Two electrons around a nucleus of mass 1 in two dimensions, odd under reflection: for which nuclear charges is there provably no bound state?

Electrons 1 and 2 move in a plane around a nucleus of mass 1, particle 3, whose charge Z > 0 need not be whole. Masses are in units of the electron's. The distances of 1 and 2 from the nucleus are a and b, and from each other u. ∇ acts on the coordinates of all three, and the centre of mass is at rest. E is the bottom of the spectrum for states with orbital angular momentum 0 whose spatial wave function is odd under y → −y. In units of 1/Z bohr and Z² hartree, with λ = 1/Z,
  H = −∇²/2 + V, with V = −1/a − 1/b + λ/u.
With electron 2 in its lowest p orbital (this symmetry rules out an s orbital) and electron 1 far away, the energy is E₀ = −1/9, so E ≤ E₀. The task is to prove that E = E₀, so that nothing lies below this threshold, for as small a λ as possible, and without a basis set. A bisection with variational calculations finds E < E₀ up to λ = 1.02 (computed), so no proof can reach that.

The configurations are |a − b| ≤ u ≤ a + b. The cosines of the triangle's angles at 1, 2 and 3 are c₁ = (a² + u² − b²)/(2au), c₂ = (b² + u² − a²)/(2bu) and c = (a² + b² − u²)/(2ab). The Cartesian coordinates x₁, y₁, x₂, y₂ are measured from 3. If E < E₀, the lowest state is unique and has no nodes beyond those that its symmetry forces, so it is χ times a function of a, b and u that is symmetric in a and b, where χ = x₁y₂ − y₁x₂. As ∇²χ = 0, ∇²(χf) = χΔf, where Δf = ∇²f + 2∇χ·∇f/χ. Then
  |∇a|² = 2, |∇b|² = 2, |∇u|² = 2, ∇a·∇b = c, ∇a·∇u = c₁, ∇b·∇u = c₂, Δa = 6/a, Δb = 6/b, Δu = 6/u.

The local energy of φ = χ exp(−S₀ − S) is
  W = Hφ/φ = V + Δ(S₀ + S)/2 − |∇(S₀ + S)|²/2.
For any state ψ of this form, integration by parts gives ⟨ψ|H − W|ψ⟩ = ∫|∇ψ − ψ∇φ/φ|²/2 ≥ 0, so E ≥ inf W (Barta's inequality), and φ need not be normalizable. Here S must be finite inside the region. It may have cusps, but no kink across a surface, which would add a delta function to W. There is nothing to spare far away, so as a → ∞, φ must decay in b exactly as the orbital does, as exp(−b/3). So fix S₀ = ab/(3(a + b)), which does that for either electron, and allow only terms in S that do not disturb it. Write
  u(W − E₀) = M + λ,
where M does not depend on λ. Then E = E₀ whenever λ ≥ −inf M. M is concave in the coefficients of S, so optimizing them is a convex problem with one constraint for each configuration, and only a few constraints are active. Adding a multiple of f to S changes M at the rate u(Δf/2 − ∇(S₀ + S)·∇f). It can raise the best bound by at most its coefficient times the sum of these rates, weighted by the active constraints' Lagrange multipliers. Limits are for ε → 0⁺. Where M diverges, the constraint is that its leading coefficient is not negative, and the rates are those of that coefficient. The rates use the printed coefficients. Multipliers and optimized values are only computed. The multipliers add up to 1, apart from those where M diverges, and negligible ones are left out. “Proved” means that M ≥ the bound, with its denominators cleared, was verified rigorously for all configurations by Bernstein subdivision. Proved bounds on M are rounded down, and the final limit on Z is rounded to the safe side.

With S = 0,
  M = −u/a − u/b + u/9 + u(3a⁴ + 2a³b + 2ab³ − abu² + 3b⁴)/(3ab(a + b)³) − u(2a⁴ + a³b + ab³ − abu² + 2b⁴)/(18(a + b)⁴).
Start with S = α ln(10 + a + b).
With α = 1, M ≥ −2.36 is proved, which covers λ ≥ 2.36.
At the optimum, the active constraint is:
  (1) a = 1/ε + 3, b = 3, u = 1/ε (particle 1 far away, in line on the same side of 3): M → −7/3, multiplier 1

Each new term comes from a scan of simple ones, whose constants, like that in the starting S, are sized from a computed bound state of a related system. Every candidate in turn is added, with all the coefficients roughly optimized, and one is picked by how much it narrows the gap to λ = 1.02, with a penalty for a long Δf. The other candidates shown are sampled afterwards, favouring those that gain, but leaving out any that beat it or nearly tie. Pairs of the candidates shown are tried too, though some may be skipped. A pair is kept only if it looks clearly better than those tried that include the term picked and have no tiny coefficient. The search also tries dropping a term that it added earlier, or changing any constant in it. These tries are reported only when they are adopted.

Round 1. About 60 candidates are tried for a term βf, including these:
  f = ab/(50 + a² + b²), Δf = 6a/(b(50 + a² + b²)) + 6b/(a(50 + a² + b²)) + 2c/(50 + a² + b²) − 48ab/(50 + a² + b²)² − 4a²c/(50 + a² + b²)² − 4b²c/(50 + a² + b²)² + 16a³b/(50 + a² + b²)³ + 16ab³/(50 + a² + b²)³ + 16a²b²c/(50 + a² + b²)³.
  f = 1/(100 + a + b + u), Δf = −6/(a(100 + a + b + u)²) − 6/(b(100 + a + b + u)²) − 6/(u(100 + a + b + u)²) + 4(3 + c + c₁ + c₂)/(100 + a + b + u)³.
  f = a²b²/(a + b)³, Δf = 16a²/(a + b)³ + 16b²/(a + b)³ + 8abc/(a + b)³ − 6a²b(7 + 2c)/(a + b)⁴ − 6ab²(7 + 2c)/(a + b)⁴ + 24a²b²(2 + c)/(a + b)⁵.
  f = (a − b)²/((50 + a + b)(50 + u)).
  f = ln(30 + u), Δf = 6/(u(30 + u)) − 2/(30 + u)².
  f = u/(20 + a + b), Δf = 6/(u(20 + a + b)) − 2(c₁ + c₂)/(20 + a + b)² − 6u/(a(20 + a + b)²) − 6u/(b(20 + a + b)²) + 4u(2 + c)/(20 + a + b)³.
With all the coefficients optimized again:
  f | rate at (1) | best β | bound
  ab/(50 + a² + b²) | 0.33 | 1.8 | −2.06
  1/(100 + a + b + u) | 0 | no gain (meaning under about 1% of what is left to gain)
  a²b²/(a + b)³ | 4 | 0.22 | −1.85
  (a − b)²/((50 + a + b)(50 + u)) | −1.7 | −0.91 | −1.79
  ln(30 + u) | 0.33 | 2.6 | −1.71
  u/(20 + a + b) | 0.33 | 2.0 | −1.76
Keep ln(30 + u), so that S = α ln(10 + a + b) + β ln(30 + u).
With β = 3 and α = 3, M ≥ −1.74 is proved, which covers λ ≥ 1.74.
At the optimum, the active constraints are:
  (1) a = 106.91, b = 3.91, u = 106.3 (80° apart as seen from 3): multiplier 0.68
  (2) a = 117.98, b = 3.98, u = 117.64 (84° apart as seen from 3): multiplier 0.32

Round 2. About 60 candidates are tried for a term γf, including these:
  f = a²b²/(50 + a + b)⁴, Δf = 16a²/(50 + a + b)⁴ + 16b²/(50 + a + b)⁴ + 8abc/(50 + a + b)⁴ − 8a²b(7 + 2c)/(50 + a + b)⁵ − 8ab²(7 + 2c)/(50 + a + b)⁵ + 40a²b²(2 + c)/(50 + a + b)⁶.
  f = ab(a² + b² − u²)/(20 + a + b)⁴.
  f = ab(a² + b² − u²)/(a + b)³, Δf = 2(4a⁶ − 7a⁵b − 3a⁴u² − 2a³b³ + 3a³bu² + 12a²b²u² − a²u⁴ − 7ab⁵ + 3ab³u² + 4abu⁴ + 4b⁶ − 3b⁴u² − b²u⁴)/(ab(a + b)⁵).
  f = ln(100 + (a − b)²), Δf = 12(a − b)/(a(100 + (a − b)²)) − 12(a − b)/(b(100 + (a − b)²)) + 4(2 − c)/(100 + (a − b)²) + 8(a − b)²(c − 2)/(100 + (a − b)²)².
  f = ln(500 + a² + b²), Δf = 4(4000 + 5a² + 5b² + u²)/(500 + a² + b²)².
  f = 1/(20 + a + b), Δf = −6/(a(20 + a + b)²) − 6/(b(20 + a + b)²) + 4(2 + c)/(20 + a + b)³.
  f = a²b²/(a + b)³.
With all the coefficients optimized again:
  f | rates at (1), (2) | weighted sum | best γ | bound
  a²b²/(50 + a + b)⁴ | 0.0042, 0.0043 | 0.0042 | 120 | −1.67
  ab(a² + b² − u²)/(20 + a + b)⁴ | −0.00077, −0.00041 | −0.00065 | no gain
  ab(a² + b² − u²)/(a + b)³ | −0.12, −0.054 | −0.099 | no gain
  ln(100 + (a − b)²) | −0.44, −0.36 | −0.41 | −0.26 | −1.67
  ln(500 + a² + b²) | −0.19, −0.14 | −0.17 | −0.63 | −1.67
  1/(20 + a + b) | 0.00025, 0.00012 | 0.00021 | no gain
  a²b²/(a + b)³ | 2.1, 2.0 | 2.1 | 0.16 | −1.53
Keep a²b²/(a + b)³, so that S = α ln(10 + a + b) + β ln(30 + u) + γa²b²/(a + b)³.
With γ = 0.2, β = 2.4 and α = 2.6, M ≥ −1.55 is proved, which covers λ ≥ 1.55.
At the optimum, the active constraints are:
  (1) a = 5.35, b = 5.35, u = 10.7 (in line on opposite sides of 3): multiplier 0.51
  (2) a = 85.74, b = 5.14, u = 83.27 (60° apart as seen from 3): multiplier 0.49
Constraint (1) lies on a = 0.5u, b = 0.5u, where
  M = −7/2 + (10 − γ)u/96 + 12α/(10 + u) − αu/(6(10 + u)) − αu/(10 + u)² + 3β/(30 + u) − βu/(6(30 + u)) − βu/(30 + u)² − u(γ/32 + α/(2(10 + u)) + β/(2(30 + u)))² − 3u(γ/16 + α/(10 + u) + β/(30 + u))²/4.

Round 3. About 60 candidates are tried for a term δf, including these:
  f = 1/(20 + a + b).
  f = abu/(5 + a + b)³.
  f = u/(20 + a + b).
  f = ln(30 + (a − b)²), Δf = 12(a − b)/(a(30 + (a − b)²)) − 12(a − b)/(b(30 + (a − b)²)) + 4(2 − c)/(30 + (a − b)²) + 8(a − b)²(c − 2)/(30 + (a − b)²)².
  f = ln(20 + a + b), Δf = 6/(a(20 + a + b)) + 6/(b(20 + a + b)) − 2(2 + c)/(20 + a + b)².
  f = abu/(50 + a + b)³.
  f = ln(100 + a + b + u), Δf = 6/(a(100 + a + b + u)) + 6/(b(100 + a + b + u)) + 6/(u(100 + a + b + u)) − 2(3 + c + c₁ + c₂)/(100 + a + b + u)².
With all the coefficients optimized again:
  f | rates at (1), (2) | weighted sum | best δ | bound
  1/(20 + a + b) | −0.0056, 0.0024 | −0.0017 | −130 | −1.43
  abu/(5 + a + b)³ | −0.074, −0.083 | −0.078 | −2.7 | −1.36
  u/(20 + a + b) | −0.18, 0.29 | 0.050 | 2.7 | −1.46
  ln(30 + (a − b)²) | 2.1, −0.26 | 0.94 | 0.075 | −1.49
  ln(20 + a + b) | 0.18, −0.25 | −0.031 | −8.5 | −1.42
  abu/(50 + a + b)³ | 0.00039, −0.026 | −0.013 | −2.3 | −1.51
  ln(100 + a + b + u) | 0.022, −0.062 | −0.019 | −9.0 | −1.45
Keep abu/(5 + a + b)³, so that S = α ln(10 + a + b) + β ln(30 + u) + γa²b²/(a + b)³ + δabu/(5 + a + b)³.
With δ = −2.7, γ = 0.3, β = 2.3 and α = 2.71, M ≥ −1.37 is proved, which covers λ ≥ 1.37.
At the optimum, the active constraints are:
  (1) a = 37.43, b = 5.13, u = 35.1 (59° apart as seen from 3): multiplier 0.54
  (2) a = 5.39, b = 5.22, u = 10.06 (143° apart as seen from 3): multiplier 0.44
  (3) a = 1/ε + 1, b = 1, u = 1/ε (particle 1 far away, in line on the same side of 3): M → 2α + β/3 + 20γ/3 + 7δ/3 − 29/9, multiplier 0.02

Round 4. About 55 candidates are tried for a term ηf, including these:
  f = ln(3 + u), Δf = 6/(u(3 + u)) − 2/(3 + u)².
  f = abu/(20 + a + b)³.
  f = 1/(50 + a + b), Δf = −6/(a(50 + a + b)²) − 6/(b(50 + a + b)²) + 4(2 + c)/(50 + a + b)³.
  f = ln(20 + a + b + u), Δf = 6/(a(20 + a + b + u)) + 6/(b(20 + a + b + u)) + 6/(u(20 + a + b + u)) − 2(3 + c + c₁ + c₂)/(20 + a + b + u)².
With all the coefficients optimized again:
  f | rates at (1), (2), (3) | weighted sum | best η | bound
  ln(3 + u) | 0.065, −0.23, 0.33 | −0.060 | −1.3 | −1.31
  abu/(20 + a + b)³ | −0.025, −0.0017, 2.3 | 0.032 | 2.7 | −1.32
  1/(50 + a + b) | 0.0016, −0.0013, 0 | 0.00029 | 95 | −1.34
  ln(20 + a + b + u) | −0.102, 0.0433, 1.17 | −0.013 | −5.9 | −1.33
Keep ln(3 + u), so that S = α ln(10 + a + b) + β ln(30 + u) + γa²b²/(a + b)³ + δabu/(5 + a + b)³ + η ln(3 + u).
With η = −1.2, δ = −2.5, γ = 0.32, β = 4.4 and α = 2.51, M ≥ −1.32 is proved, which covers λ ≥ 1.32.
At the optimum, the active constraints are:
  (1) a = 34.63, b = 5.43, u = 32.85 (67° apart as seen from 3): multiplier 0.73
  (2) a = 3.9, b = 3.9, u = 7.8 (in line on opposite sides of 3): multiplier 0.21
  (3) a = 1/ε + 1.5, b = 1.5, u = 1/ε + 3 (particle 1 far away, in line on opposite sides of 3): M → 5α/3 − β/3 + 6γ + 4δ/3 − η/3 − 3, multiplier 0.04
  (4) a = 0.5ε, b = 0.5ε, u = ε (both at 3, in line on opposite sides of 3): M → 6α/5 + β/10 + η − 7/2, multiplier 0.02

Round 5. About 50 candidates are tried for a term ζf, including these:
  f = ab/(5 + a + b)³, Δf = 6a/(b(5 + a + b)³) + 6b/(a(5 + a + b)³) + 2c/(5 + a + b)³ − 6a(5 + c)/(5 + a + b)⁴ − 6b(5 + c)/(5 + a + b)⁴ + 24ab(2 + c)/(5 + a + b)⁵.
  f = 1/(50 + a + b).
  f = abu/(20 + a + b)³.
  f = ab/(50 + a + b)², Δf = 6a/(b(50 + a + b)²) + 6b/(a(50 + a + b)²) + 2c/(50 + a + b)² − 4a(5 + c)/(50 + a + b)³ − 4b(5 + c)/(50 + a + b)³ + 12ab(2 + c)/(50 + a + b)⁴.
  f = ab/(50 + a² + b²).
  f = ab/(5 + a + b)², Δf = 6a/(b(5 + a + b)²) + 6b/(a(5 + a + b)²) + 2c/(5 + a + b)² − 4a(5 + c)/(5 + a + b)³ − 4b(5 + c)/(5 + a + b)³ + 12ab(2 + c)/(5 + a + b)⁴.
  f = 1/(100 + a + b + u).
With all the coefficients optimized again:
  f | rates at (1), (2), (3), (4) | weighted sum | best ζ | bound
  ab/(5 + a + b)³ | −0.0017, −0.0050, 0, 0 | −0.0023 | −15 | −1.284
  1/(50 + a + b) | 0.0015, −0.0024, 0, −0.0048 | 0.00050 | 230 | −1.261
  abu/(20 + a + b)³ | −0.026, 0.0036, 1.3, 0 | 0.034 | 1.1 | −1.291
  ab/(50 + a + b)² | −0.022, 0.0056, 1.3, 0 | 0.037 | 0.94 | −1.295
  ab/(50 + a² + b²) | −0.106, 0.0384, 1.33, 0 | −0.016 | −0.31 | −1.308
  ab/(5 + a + b)² | −0.0851, −0.000660, 1.33, 0 | −0.0091 | −2.6 | −1.292
  1/(100 + a + b + u) | 0.00035, −0.00055, 0, −0.0015 | 0.00011 | 290 | −1.293
Keep 1/(50 + a + b), so that S = α ln(10 + a + b) + β ln(30 + u) + γa²b²/(a + b)³ + δabu/(5 + a + b)³ + η ln(3 + u) + ζ/(50 + a + b).
With ζ = 230, η = −1.7, δ = −2.7, γ = 0.3, β = 5.5 and α = 3.82, M ≥ −1.27 is proved, which covers λ ≥ 1.27.
At the optimum, the active constraints are:
  (1) a = 31.61, b = 4.91, u = 30.76 (76° apart as seen from 3): multiplier 0.72
  (2) a = 4.65, b = 4.65, u = 8.64 (137° apart as seen from 3): multiplier 0.23
  (3) a = 5 + ε, b = 5, u = ε (particles 1 and 2 together): M → β/10 + δ/45 + η, multiplier 0.03
  (4) a = 1/ε + 9, b = 9, u = 1/ε (particle 1 far away, in line on the same side of 3): M → −2α/3 + β/3 − 4γ − δ/3 + η/3 + 1/3, multiplier 0.02
  (5) a = 50 + ε, b = ε, u = 50 (particle 2 at 3, in line on the same side of 3): εM → 5α/2 + 3000δ/1331 − 3ζ/200, multiplier 0.022
Constraint (3) lies on a = b + ε, u = ε, where
  M → β/10 + η + 3δb²/(5 + 2b)³.

Round 6. About 35 candidates are tried for a term κf, including these:
  f = a³b³/(a + b)⁵, Δf = 30a³b/(a + b)⁵ + 30ab³/(a + b)⁵ + 18a²b²c/(a + b)⁵ − 30a³b²(3 + c)/(a + b)⁶ − 30a²b³(3 + c)/(a + b)⁶ + 60a³b³(2 + c)/(a + b)⁷.
  f = ln(100 + (a − b)²).
  f = ln(500 + a² + b²).
  f = u²/(5 + a + b)², Δf = 16/(5 + a + b)² − 12u²/(a(5 + a + b)³) − 12u²/(b(5 + a + b)³) − 8u(c₁ + c₂)/(5 + a + b)³ + 12u²(2 + c)/(5 + a + b)⁴.
  f = ln(30 + (a − b)²).
  f = ab/(5 + a + b)².
With all the coefficients optimized again:
  f | rates at (1), (2), (3), (4), (5) | weighted sum | best κ | bound
  a³b³/(a + b)⁵ | 0.15, −0.14, 0, 0, 0 | 0.076 | 0.36 | −1.246
  ln(100 + (a − b)²) | −0.28, 0.47, 0, 0, −5.8 | −0.22 | −0.15 | −1.240
  ln(500 + a² + b²) | −0.17, 0.17, 0, −0.67, 0 | −0.097 | −0.26 | −1.247
  u²/(5 + a + b)² | 0.28, −0.34, 0, 2, −4.5 | 0.064 | 0.26 | −1.254
  ln(30 + (a − b)²) | −0.335, 1.57, 0, 0, −5.93 | −0.011 | no gain
  ab/(5 + a + b)² | −0.0605, −0.0158, 0, −0.333, 2.48 | 0.00071 | no gain
Keep ln(100 + (a − b)²), so that S = α ln(10 + a + b) + β ln(30 + u) + γa²b²/(a + b)³ + δabu/(5 + a + b)³ + η ln(3 + u) + ζ/(50 + a + b) + κ ln(100 + (a − b)²).
With κ = −0.2, ζ = 200, η = −1.6, δ = −3.6, γ = 0.25, β = 5 and α = 4.01, M ≥ −1.25 is proved, which covers λ ≥ 1.25.
The search went further, but those steps are left out, as each gained little or was not proved.

In all, S = 4.01 ln(10 + a + b) + 5 ln(30 + u) + 0.25a²b²/(a + b)³ − 3.6abu/(5 + a + b)³ − 1.6 ln(3 + u) + 200/(50 + a + b) − 0.2 ln(100 + (a − b)²)
proves that no such state lies below the threshold if Z ≤ 0.800.